A sum of squares for three coupled anharmonic coordinates

(a) A particle in three dimensions has H = −∇² + V with V = 9x⁴ − 9x²y² − 4x²z² + 9y⁴ + y²z² + z⁴/2 + 2z² (ħ²/2m = 1). E₀ is its lowest energy. Enclose E₀ between a sum of squares and a Gaussian.
(b) As in (a), with V = 9x⁴ − 9x²y² − 4x²z² + 9y⁴ + 4y²z² + z⁴/2 + 2z².

Bounds are rounded outwards (lower ones down, upper ones up). Gaps and percentages come from the rounded numbers as printed.

(a) For any real vector field W, H = ΣAᵢ†Aᵢ + U with Aᵢ = ∂ᵢ + Wᵢ and U = V + div W − |W|². So E₀ ≥ min U.

W = (5x/4, 5y/4, 5z/4) has div W = 15/4 and |W|² = 25x²/16 + 25y²/16 + 25z²/16, so
  U = 9x⁴ − 9x²y² − 4x²z² + 9y⁴ + y²z² + z⁴/2 − 25x²/16 − 25y²/16 + 7z²/16 + 15/4
    = 9(x² − y²/2 − 2z²/9 − 25/288)² + (27/4)(y² − 2z²/27 − 25/144)² + (1/54)(z² − 9/4)² + 7799/2304
and E₀ ≥ 7799/2304 > 3.38.

Upper bound. Let ψ² be Gaussian with variances (α, β, δ) and mean 0, so that its kinetic energy is 1/(4α) + 1/(4β) + 1/(4δ). Here ⟨V⟩ = 27α² − 9αβ − 4αδ + 27β² + βδ + 3δ²/2 + 2δ. With α = 1/6, β = 1/6 and δ = 1/3, E₀ ≤ (3/2 + 3/2 + 3/4) + (3/4 − 1/4 − 2/9 + 3/4 + 1/18 + 1/6 + 2/3) = 17/3 < 5.67.

So 3.38 ≤ E₀ ≤ 5.67, a gap of 42% of the zero-point energy. Numerically (uncertified) E₀ ≈ 5.471. On the same scale the lower bound misses it by 38%, and the upper by 3.6%.

(b) W = (4x/3, 4y/3, 4z/3) has div W = 4 and |W|² = 16x²/9 + 16y²/9 + 16z²/9, so
  U = 9x⁴ − 9x²y² − 4x²z² + 9y⁴ + 4y²z² + z⁴/2 − 16x²/9 − 16y²/9 + 2z²/9 + 4
    = 9(x² − y²/2 − 2z²/9 − 8/81)² + (27/4)(y² + 2z²/27 − 16/81)² + (1/54)(z² + 2/3)² + y²z² + 2654/729
and E₀ ≥ 2654/729 > 3.64.

Upper bound. Here ⟨V⟩ = 27α² − 9αβ − 4αδ + 27β² + 4βδ + 3δ²/2 + 2δ. With α = 1/6, β = 1/6 and δ = 1/3, E₀ ≤ (3/2 + 3/2 + 3/4) + (3/4 − 1/4 − 2/9 + 3/4 + 2/9 + 1/6 + 2/3) = 35/6 < 5.84.

So 3.64 ≤ E₀ ≤ 5.84, a gap of 39% of the zero-point energy. Numerically (uncertified) E₀ ≈ 5.642. On the same scale the lower bound misses it by 35%, and the upper by 3.5%.